Sharing the field among bonds: the XYZ model in a field on an open ladder of three rungs

Each site has a spin ½ with Pauli matrices X, Y, Z, and a string is a product of these. Enclose the lowest eigenvalue E₀ of
  (a) H = −9X₁X₂ − Y₁Y₂ − 9X₁X₃ − Y₁Y₃ − 9X₂X₄ − Y₂Y₄ − 18X₃X₄ − 2Y₃Y₄ − 19X₃X₅ − 3Y₃Y₅ − Z₃Z₅ − 10X₄X₆ − 2Y₄Y₆ − Z₄Z₆ − 9X₅X₆ − Y₅Y₆ − 6Z₁ − 6Z₂ − 15Z₃ − 12Z₄ − 9Z₅ − 6Z₆
  (b) H = −5X₁X₂ − 2Y₁Y₂ − Z₁Z₂ − 4X₁X₃ − Y₁Y₃ − 4X₂X₄ − Y₂Y₄ − 8X₃X₄ − 2Y₃Y₄ − 4X₃X₅ − Y₃Y₅ − 4X₄X₆ − Y₄Y₆ − 5X₅X₆ − 2Y₅Y₆ − Z₅Z₆ − 4Z₁ − 4Z₂ − 8Z₃ − 8Z₄ − 4Z₅ − 4Z₆
  (c) H = 3X₁X₂ − Y₁Y₂ − 3X₁X₃ − 2Y₁Y₃ − 3X₂X₄ − 2Y₂Y₄ + 3X₃X₄ − 3X₃X₅ − 2Y₃Y₅ − 3X₄X₆ − 2Y₄Y₆ + 3X₅X₆ − Y₅Y₆ − 6Z₁ − 6Z₂ − 8Z₃ − 8Z₄ − 6Z₅ − 6Z₆
  (d) H = −7X₁X₂ − 2Y₁Y₂ + 2Z₁Z₂ − 7X₁X₃ − 2Y₁Y₃ + 2Z₁Z₃ − 7X₂X₄ − 2Y₂Y₄ + 2Z₂Z₄ − 7X₃X₄ − 2Y₃Y₄ + 2Z₃Z₄ − 7X₃X₅ − 2Y₃Y₅ + 2Z₃Z₅ − 7X₄X₆ − 2Y₄Y₆ + 2Z₄Z₆ − 7X₅X₆ − 2Y₅Y₆ + 2Z₅Z₆ − 12Z₁ − 12Z₂ − 18Z₃ − 18Z₄ − 12Z₅ − 12Z₆

Bounds are rounded outwards (lower ones down, upper ones up). Percentages come from the rounded numbers as printed.

(a) Giving each term its own lowest eigenvalue, E₀ ≥ −150. On one bond, ZZ = q = ±1 is conserved, so YY = −qXX and the second Z is q times the first. That leaves two anticommuting strings, so xXX + yYY + zZZ with fields −b and −b′ has the lowest level qz − √((x − qy)² + (b + qb′)²), listed below for q = 1 and then −1. Each site's field may be divided among its bonds so as to raise the total. Split H into the left sides of
  −9X₁X₂ − Y₁Y₂ − 3Z₁ − 3Z₂ ≥ min(−√(8² + 6²), −√(10² + 0²)) = −10
  −9X₁X₃ − Y₁Y₃ − 3Z₁ − 3Z₃ ≥ −10
  −9X₂X₄ − Y₂Y₄ − 3Z₂ − 3Z₄ ≥ −10
  −18X₃X₄ − 2Y₃Y₄ − 6Z₃ − 6Z₄ ≥ min(−√(16² + 12²), −√(20² + 0²)) = −20
  −19X₃X₅ − 3Y₃Y₅ − Z₃Z₅ − 6Z₃ − 6Z₅ ≥ min(−1 − √(16² + 12²), 1 − √(22² + 0²)) = −21
  −10X₄X₆ − 2Y₄Y₆ − Z₄Z₆ − 3Z₄ − 3Z₆ ≥ min(−1 − √(8² + 6²), 1 − √(12² + 0²)) = −11
  −9X₅X₆ − Y₅Y₆ − 3Z₅ − 3Z₆ ≥ −10
So E₀ ≥ −92.

Both values of q tie on every bond, as these fields are tuned to make a product state exact. With ⟨Z⟩ = 1/3 and ⟨X⟩ = 2√2/3 on every site, ⟨H⟩ = −83·(8/9) − 2·(1/9) − 54·(1/3) = −92. The bounds meet, so E₀ = −92.

(b) Term by term, E₀ ≥ −78. Split H into the left sides of
  −5X₁X₂ − 2Y₁Y₂ − Z₁Z₂ − 2Z₁ − 2Z₂ ≥ min(−1 − √(3² + 4²), 1 − √(7² + 0²)) = −6
  −4X₁X₃ − Y₁Y₃ − 2Z₁ − 2Z₃ ≥ min(−√(3² + 4²), −√(5² + 0²)) = −5
  −4X₂X₄ − Y₂Y₄ − 2Z₂ − 2Z₄ ≥ −5
  −8X₃X₄ − 2Y₃Y₄ − 4Z₃ − 4Z₄ ≥ min(−√(6² + 8²), −√(10² + 0²)) = −10
  −4X₃X₅ − Y₃Y₅ − 2Z₃ − 2Z₅ ≥ −5
  −4X₄X₆ − Y₄Y₆ − 2Z₄ − 2Z₆ ≥ −5
  −5X₅X₆ − 2Y₅Y₆ − Z₅Z₆ − 2Z₅ − 2Z₆ ≥ −6
So E₀ ≥ −42.

With ⟨Z⟩ = 1/2 and ⟨X⟩ = √3/2 on every site, ⟨H⟩ = −34·(3/4) − 2·(1/4) − 32·(1/2) = −42. The bounds meet, so E₀ = −42.

(c) Term by term, E₀ ≥ −71. Split H into the left sides of
  3X₁X₂ − Y₁Y₂ − (7/2)Z₁ − (7/2)Z₂ ≥ min(−√(4² + 7²), −√(2² + 0²)) = −√65
  −3X₁X₃ − 2Y₁Y₃ − (5/2)Z₁ − (5/2)Z₃ ≥ min(−√(1² + 5²), −√(5² + 0²)) = −√26
  −3X₂X₄ − 2Y₂Y₄ − (5/2)Z₂ − (5/2)Z₄ ≥ −√26
  3X₃X₄ − 3Z₃ − 3Z₄ ≥ min(−√(3² + 6²), −√(3² + 0²)) = −3√5
  −3X₃X₅ − 2Y₃Y₅ − (5/2)Z₃ − (5/2)Z₅ ≥ −√26
  −3X₄X₆ − 2Y₄Y₆ − (5/2)Z₄ − (5/2)Z₆ ≥ −√26
  3X₅X₆ − Y₅Y₆ − (7/2)Z₅ − (7/2)Z₆ ≥ −√65
So E₀ ≥ −3√5 − 4√26 − 2√65 ≥ −43.2288.

For an upper bound, take these blocks side by side (unnormalized, with Z = 1 on ↑):
  6|↑↑↑⟩ − |↓↓↑⟩ on sites 1, 2 and 3, with ⟨Z₁⟩ = ⟨Z₂⟩ = 35/37, ⟨X₂⟩ = ⟨Y₂⟩ = ⟨X₃⟩ = ⟨Y₃⟩ = ⟨X₁X₃⟩ = ⟨Y₁Y₃⟩ = 0, ⟨Z₃⟩ = 1, ⟨X₁X₂⟩ = −12/37, ⟨Y₁Y₂⟩ = 12/37
  6|↑↑↑⟩ − |↑↓↓⟩ on sites 4, 5 and 6, with ⟨X₄⟩ = ⟨Y₄⟩ = ⟨X₅⟩ = ⟨Y₅⟩ = ⟨X₄X₆⟩ = ⟨Y₄Y₆⟩ = 0, ⟨Z₄⟩ = 1, ⟨Z₅⟩ = ⟨Z₆⟩ = 35/37, ⟨X₅X₆⟩ = −12/37, ⟨Y₅Y₆⟩ = 12/37
A term's mean is the product of its parts' means in the blocks. This gives ⟨H⟩ = 3·(−12/37) − 12/37 + 3·(−12/37) − 12/37 − 6·(35/37) − 6·(35/37) − 8 − 8 − 6·(35/37) − 6·(35/37) = −1528/37 ≤ −41.2972.

Hence −43.2288 ≤ E₀ ≤ −41.2972, a gap of 4.7% of the trial energy's depth below the spectrum's mean (at 0). Numerically (uncertified) E₀ ≈ −42.1146, so the lower bound has 58% of the slack.

(d) Term by term, E₀ ≥ −161. Split H into the left sides of
  −7X₁X₂ − 2Y₁Y₂ + 2Z₁Z₂ − 6Z₁ − 6Z₂ ≥ min(2 − √(5² + 12²), −2 − √(9² + 0²)) = −11
  −7X₁X₃ − 2Y₁Y₃ + 2Z₁Z₃ − 6Z₁ − 6Z₃ ≥ −11
  −7X₂X₄ − 2Y₂Y₄ + 2Z₂Z₄ − 6Z₂ − 6Z₄ ≥ −11
  −7X₃X₄ − 2Y₃Y₄ + 2Z₃Z₄ − 6Z₃ − 6Z₄ ≥ −11
  −7X₃X₅ − 2Y₃Y₅ + 2Z₃Z₅ − 6Z₃ − 6Z₅ ≥ −11
  −7X₄X₆ − 2Y₄Y₆ + 2Z₄Z₆ − 6Z₄ − 6Z₆ ≥ −11
  −7X₅X₆ − 2Y₅Y₆ + 2Z₅Z₆ − 6Z₅ − 6Z₆ ≥ −11
So E₀ ≥ −77.

With ⟨Z⟩ = 2/3 and ⟨X⟩ = √5/3 on every site, ⟨H⟩ = −49·(5/9) + 14·(4/9) − 84·(2/3) = −77. The bounds meet, so E₀ = −77.